A one-dimensional complex A₃BC with contact forces

The real line holds three bosons A of mass 9 and charge −1, one particle B of mass 3 and charge 1 and one particle C of mass 1 and charge 1. H = Σpᵢ²/2mᵢ + Σgᵢⱼδ(xᵢ − xⱼ) over ten pairs (ħ = 1), with the charges' products g(AA) = 1, g(AB) = −1, g(AC) = −1 and g(BC) = 1. Is A₃BC stable, and where is the bottom E of its spectrum?

Decimal bounds are rounded outwards (lower ones down, upper ones up). Percentages come from the printed bounds.

A pair of reduced mass μ has the cusp exp(−κ|x|), with κ = −μg: κ(AA) = −1 × 9/2 = −9/2, κ(AB) = 1 × 9/4 = 9/4, κ(AC) = 1 × 9/10 = 9/10 and κ(BC) = −1 × 3/4 = −3/4. So AB is bound at −½ × 9/4 × 1 = −9/8 and AC is bound at −½ × 9/10 × 1 = −9/20.

Hall–Post: the internal kinetic energy is the sum of the pairs' relative ones with weights (mᵢ + mⱼ)/31, and each weight divides that pair's energy. Dropping the AA and BC repulsion leaves E ≥ −3 × (9/8)/(12/31) − 3 × (9/20)/(10/31) = −10323/800 ≥ −12.9038.

Barta: E is at least the least Hψ/ψ of any positive ψ. The product ψ of the ten cusps cancels every δ, and decays in each gap at the rate a = Σκ of the pairs spanning it. With vᵢ = −∂ᵢ ln ψ/mᵢ, the ten orderings up to reflection have
ordering | a | v | Hψ/ψ = −Σ½mv²
AAABC | −117/20, −27/10, 189/20, 39/20 | 13/20, −7/20, −27/20, 5/2, 39/20 | −2193/100
AAACB | −117/20, −27/10, 189/20, 6 | 13/20, −7/20, −27/20, 69/20, 2 | −4521/200
AABAC | −117/20, −27/10, −57/10, 39/20 | 13/20, −7/20, 1, −17/20, 39/20 | −1821/200
AABCA | −117/20, −27/10, −57/10, −117/20 | 13/20, −7/20, 1, 3/20, −13/20 | −1173/200
AACAB | −117/20, −27/10, −87/20, 6 | 13/20, −7/20, 33/20, −23/20, 2 | −3153/200
AACBA | −117/20, −27/10, −87/20, −117/20 | 13/20, −7/20, 33/20, 1/2, −13/20 | −609/100
ABAAC | −117/20, −87/20, −57/10, 39/20 | 13/20, −1/2, 3/20, −17/20, 39/20 | −753/100
ABACA | −117/20, −87/20, −57/10, −117/20 | 13/20, −1/2, 3/20, 3/20, −13/20 | −429/100
ACAAB | −117/20, −57/10, −87/20, 6 | 13/20, −3/20, −3/20, −23/20, 2 | −2793/200
BAAAC | 6, −87/20, −57/10, 39/20 | −2, 23/20, 3/20, −17/20, 39/20 | −3441/200
The least value, in AAACB, proves E ≥ −4521/200 = −22.6050. The rate between A and A₂BC is −117/20, so ψ is not normalizable and is no trial state.

The v need not be a gradient. Squaring ∂ᵢ + mᵢvᵢ proves E ≥ −max Σ½mv² whenever the separation speeds of two neighbours, before and after their exchange, add up to at least −2g: −2 for AA, 2 for AB, 2 for AC and −2 for BC. The optimum rounds to this, with v reversed and negated in mirror images.
ordering | v | Σ½mv²
AAABC | 0, 0, −0.56, 1.39, 0.89 | 4.7054
AAACB | 0, 0, −0.51, 2.28, 0.78 | 4.68225
AABAC | 0, −0.72, 0.36, 0.41, 1.68 | 4.69485
AABCA | 0, −0.76, 0.72, −0.19, 0.54 | 4.70705
AACAB | −0.01, −0.6, 0.84, 0.05, 1.35 | 4.71825
AACBA | 0, −0.72, 1.03, −0.06, 0.64 | 4.71185
ABAAC | −0.54, −0.28, 0.64, −0.18, 1.59 | 4.68285
ABACA | −0.73, −0.36, 0.16, 0.41, 0.64 | 4.6349
ACAAB | −0.43, −0.12, 0.44, −0.41, 1.22 | 4.6995
BAAAC | −1.31, 0.43, 0, −0.17, 1.52 | 4.69145
In BAAAC, for instance, BA has 1.74 + 0.26 = 2 with ABAAC, AA has 2 × (−0.43) = −0.86, AA has 2 × (−0.17) = −0.34 and AC has 1.69 + 0.31 = 2 with BAACA. Hence E ≥ −4.71825.

For an upper bound, let the rate in a gap depend freely on the two groups that it separates: a = 1.4 for A–A₂BC, 4.3 for B–A₃C, 1.6 for C–A₃B, 3.9 for A₂–ABC, 2.4 for AB–A₂C, 1.4 for AC–A₂B and 7.1 for BC–A₃.
ordering | probability | v | Σ½mv² | contacts Σga
AAABC | 0.0249 | −7/45, −5/18, −16/45, 11/6, 1.6 | 7.347 | 1.4 + 3.9 − 7.1 + 1.6 = −0.2
AAACB | 0.0093 | −7/45, −5/18, −16/45, 2.8, 43/30 | 8.027 | 1.4 + 3.9 − 7.1 + 4.3 = 2.5
AABAC | 0.1264 | −7/45, −5/18, 5/6, −1/45, 1.6 | 2.780 | 1.4 − 3.9 − 1.4 − 1.6 = −5.5
AABCA | 0.1444 | −7/45, −5/18, 5/6, 0, 7/45 | 1.607 | 1.4 − 3.9 + 1.4 − 1.4 = −2.5
AACAB | 0.0274 | −7/45, −5/18, 1.5, −19/90, 43/30 | 4.863 | 1.4 − 3.9 − 2.4 − 4.3 = −9.2
AACBA | 0.0842 | −7/45, −5/18, 1.5, 1/3, 7/45 | 1.857 | 1.4 − 3.9 + 2.4 − 1.4 = −1.5
ABAAC | 0.2054 | −7/45, −1/3, 1/9, −1/45, 1.6 | 1.613 | −1.4 − 2.4 + 1.4 − 1.6 = −4
ABACA | 0.2347 | −7/45, −1/3, 1/9, 0, 7/45 | 0.4400 | −1.4 − 2.4 − 1.4 − 1.4 = −6.6
ACAAB | 0.0764 | −7/45, 0, −1/9, −19/90, 43/30 | 3.447 | −1.4 − 1.4 + 2.4 − 4.3 = −4.7
BAAAC | 0.0669 | −43/30, 19/90, 1/9, −1/45, 1.6 | 4.620 | −4.3 + 2.4 + 1.4 − 1.6 = −2.1
The unrounded entries give E ≤ −2.1491, and sums of 3, 8 and 24 such functions, with identical particles told apart and then symmetrized, give −2.4788, −2.6266 and −2.7045 (4.0 s).

Against E ≤ −2.7045, relative gaps are 377% for Hall–Post, 736% for Barta and 74% for the unrounded v, whose bound is −4.6935 (20 ms). Dropping the AA repulsion lowers that to −6.153. Dropping the BC repulsion lowers that to −5.662.

The same bound on the fragments gives thresholds of at least −3.5556 for C + A₃B, at least −2.9694 for A + A₂BC, at least −2.9062 for AC + A₂B, at least −2.3273 for AB + A₂C, at least −1.9783 for B + A₃C, at least −1.2156 for A₂ + ABC and 0 for BC + A₃. The upper bound is not below the value for C + A₃B, so stability is left open.